A renormalized lower bound for a spin-½ chain with XX and XZ terms

Each site n ∈ ℤ has a spin ½, with Pauli matrices Xₙ, Yₙ, Zₙ, and

H = Σₙ [−XₙXₙ₊₁ − XₙZₙ₊₁].

Bound the ground-state energy per site, e, by consistent marginals that a matrix-product tensor compresses.

Bounds are rounded outwards (lower ones down, upper ones up). Gaps come from the printed numbers.

Take the matrix-product state with A(↑) = [[15, −2], [2, −1]] and A(↓) = [[10, 3], [−3, 0]]. On the entries 11, 12, 22 of a symmetric M, its transfer map M → ΣAMAᵀ is [[325, 0, 13], [0, −28, 2], [13, −4, 1]], with leading eigenvalue 325.52. Contracting with the left and right fixed points [[0.961, −0.0002], [−0.0002, 0.039]] and [[0.961, 0.0002], [0.0002, 0.039]] (shown rounded) gives ⟨XₙXₙ₊₁⟩ = 0.8348 and ⟨XₙZₙ₊₁⟩ = 0.3811, so e ≤ −1.2159. Bond dimension χ = 8 gives e ≤ −1.216006. The best product state found has −1.207107, which puts the correlation energy at about 0.008899. Gaps to −1.216006, in brackets below, are fractions of that.

Minimizing the energy over density matrices of a window whose left and right marginals agree gives e ≥ −1.415 on 2 sites (22×), −1.2248 on 3 (99%), −1.2248 on 4 (99%), −1.21677 on 5 (8.6%), −1.21677 on 6 (8.6%) and −1.216088 on 7 (0.92%), the last in 2 s.

Beyond six sites, keep only ω = (1⊗W⊗1)ρ(1⊗W⊗1)ᵀ, of side 4χ², where W sends the inner spins to the product of their matrices: ↑↑ → [[221, −28], [28, −3]], ↑↓ → [[156, 45], [23, 6]], ↓↑ → [[156, −23], [−45, 6]], ↓↓ → [[91, 30], [−30, −9]], and so on. If R and L multiply in one more spin's matrix on the right and on the left, the next length's ω′ ⪰ 0 has tr_right ω′ = (1⊗R)ω(1⊗R)ᵀ and tr_left ω′ = (L⊗1)ω(L⊗1)ᵀ. The true state meets all these conditions whatever the tensor, so each entry below is a lower bound on e. A column ends when it stalls, closes the gap or grows costly.

sites | side of ρ | the tensor above | a χ = 3 tensor with energy −1.216006 | a χ = 4 tensor with energy −1.216006
8 | 256 | −1.21612 (1.3%), 0.2 s | −1.216088 (0.92%), 0.5 s | −1.216088 (0.92%), 4 s
12 | 4096 | −1.21612 (1.3%), 0.3 s | −1.216010 (0.045%), 2 s | −1.216009 (0.034%), 11 s
16 | 65536 | −1.21612 (1.3%), 0.4 s | −1.216010 (0.045%), 3 s | not run
24 | 2²⁴ | not run | −1.216010 (0.045%), 7 s | not run

Compression leaves a gap of 0.000003 at best in this table, 27 times smaller than the 0.000082 of seven full sites. A random χ = 2 tensor gives −1.216098 (1.0%) on 12 sites, which beats the tensor above there. Altogether −1.216009 ≤ e ≤ −1.216006. The lower bound comes from the table's entry for 12 sites and χ = 4, and the upper from the state with χ = 8, by separate certificates that are not printed.

uncertified mean | optimum on 12 sites, χ = 4 | a trial state of large χ
XₙXₙ₊₁ | 0.8346 | 0.8346
XₙZₙ₊₁ | 0.3814 | 0.3814